Two strictly correlated electrons in a power-law dot

In the continuous plane, two electrons have a density ρ ∝ (1 + r²/4)⁻⁵. Pairs at distance d repel with w = 1/d. V is the least mean repulsion of any plan, a joint distribution of the two positions with density ρ.

Bounds on the repulsion are rounded outwards (lower ones down, upper ones up). Gaps come from the printed numbers.

The distance is at most r₁ + r₂, with equality on opposite sides of the centre. Its mean is therefore at most ∫rρ ≈ 1.963, and as w is falling and convex, V ≥ w(∫rρ) ≥ 0.509. Placing the second electron at −r₁ gives V ≤ ∫ρ/(4r) ≤ 0.860. Convexity also makes it best to match small radii with large ones, since swapping partners brings two distances closer together whenever one pair has both larger radii. With N(r) the mean number within r, the optimal plan has N(r₁) = t and N(r₂) = 2 − t, for t uniform in (0, 1). The two radii meet at r = 0.870.

To bound its energy, cut t into K equal slices. Since w is convex, a pair's mean repulsion in a slice is at least w at its mean distance (Jensen), and at most the chord of w there, drawn across all distances that the positions' ranges allow (w at the least, if they are unbounded). For K = 5, with the chords from unrounded radii:
t | inner radius | outer radius | mean distance | repulsion ≥ | ≤
0 to 0.2 | 0 to 0.327 | 1.76 to ∞ | 0.2149 + 2.278 | 0.401 | 0.567
0.2 to 0.4 | 0.327 to 0.479 | 1.41 to 1.76 | 0.406 + 1.57 | 0.506 | 0.516
0.4 to 0.6 | 0.479 to 0.611 | 1.19 to 1.41 | 0.546 + 1.29 | 0.544 | 0.550
0.6 to 0.8 | 0.611 to 0.738 | 1.01 to 1.19 | 0.6744 + 1.097 | 0.564 | 0.569
0.8 to 1 | 0.738 to 0.870 | 0.870 to 1.01 | 0.803 + 0.941 | 0.573 | 0.577

Averaging over the slices, with the last upper bound standing for V in gap/V:
K | V ≥ | V ≤ | gap/V | time
1 | 0.509 | 1.150 | 123% | <0.01 s
2 | 0.514 | 0.684 | 33% | <0.01 s
5 | 0.5176 | 0.5558 | 7.3% | <0.01 s
20 | 0.5198 | 0.5247 | 0.94% | 0.02 s
100 | 0.52024 | 0.52080 | 0.11% | 0.09 s
500 | 0.520302 | 0.520376 | 0.014% | 0.4 s

The dual certificate is the Kantorovich potential u, with u′(r) = w′(r + f), where f is the partner's radius, and u(∞) = 0. Then u(r₁) + u(r₂) − w(d) is greatest on the plan, where it equals 0.991, so V = ∫ρu − 0.991. Uncertified values:
r | N(r) | f | w(r + f) | u(r) | u(f)
0.071 | 0.010 | 3.32 | 0.295 | 0.987 | 0.299
0.16 | 0.050 | 2.46 | 0.382 | 0.977 | 0.396
0.28 | 0.149 | 1.911 | 0.456 | 0.955 | 0.492
0.41 | 0.304 | 1.55 | 0.510 | 0.924 | 0.576
0.51 | 0.445 | 1.35 | 0.538 | 0.897 | 0.632
0.61 | 0.599 | 1.186 | 0.557 | 0.867 | 0.681
0.71 | 0.756 | 1.05 | 0.568 | 0.835 | 0.724
0.8 | 0.895 | 0.943 | 0.574 | 0.806 | 0.759
0.9 | 1.043 | 0.8405 | 0.575 | 0.773 | 0.793
1.1 | 1.305 | 0.671 | 0.565 | 0.708 | 0.848
1.4 | 1.594 | 0.483 | 0.531 | 0.617 | 0.905
1.9 | 1.847 | 0.283 | 0.458 | 0.494 | 0.954